Ground state of 4 logarithmic charges on the interval (0, 1) beside 2 fixed charges

4 classical unit charges move on the interval (0, 1), with the pair energy −ln|x − x′|. Each also has the energy U(x) = −ln|x| − 3 ln|x − 1|, from a charge 1 fixed at 0 and a charge 3 fixed at 1. Find the lowest energy E₀, and how close small clusters come to it from below.

Bounds are rounded outwards (lower ones down, upper ones up). Gaps come from the printed bounds.

With the order fixed, every term is convex, so the energy lies above its tangent plane and a stationary point is that sector's minimum. Following Stieltjes, let y = Π(x − x_i). The force on x_i from the other mobile charges is y″/(2y′), and must equal U′ = −1/x − 3/(x − 1). So (x² − x)y″ + (8x − 2)y′ vanishes at all 4 zeros of y, and is a multiple of y. The leading power fixes the factor as 44.

The operator acts as x ↦ 8x − 2, x² ↦ 18x² − 6x, x³ ↦ 30x³ − 12x², x⁴ ↦ 44x⁴ − 20x³. Matching powers from the top, each coefficient is the one before times −10/7, −6/13, −1/6, −1/22, so y is proportional to the shifted Jacobi polynomial 1001x⁴ − 1430x³ + 660x² − 110x + 5, with zeros at 0.072, 0.229, 0.444, 0.683.

The energy needs only symmetric functions. The discriminant Π(x_i − x_j)² is 2⁶·3⁶·5³·7⁻⁵·11⁻³·13⁻⁵, while |y(0)| = 5·7⁻¹·11⁻¹·13⁻¹ and |y(1)| = 2·3²·11⁻¹·13⁻¹. So
E₀ = −6 ln 2 − 9 ln 3 − 2.5 ln 5 + 3.5 ln 7 + 5.5 ln 11 + 6.5 ln 13,
which lies between 18.601291 and 18.601292.

Cluster bounds, for comparison. Averaging over all subsets of m charges, E is 12/(m(m − 1)) times the mean energy of a subset in the weaker field tU, with t = (m − 1)/3. The same equation gives a subset's minimum. The last column is the gap per pair, relative to the unit coupling.
m | t | polynomial | best positions | minimum | factor | lower bound | gap
2 | 1/3 | 77x² − 55x + 5 | 0.107, 0.607 | 2.65164 | 6 | 15.909 | 45%
3 | 2/3 | 770x³ − 825x² + 231x − 14 | 0.084, 0.331, 0.657 | 8.86399 | 2 | 17.727 | 15%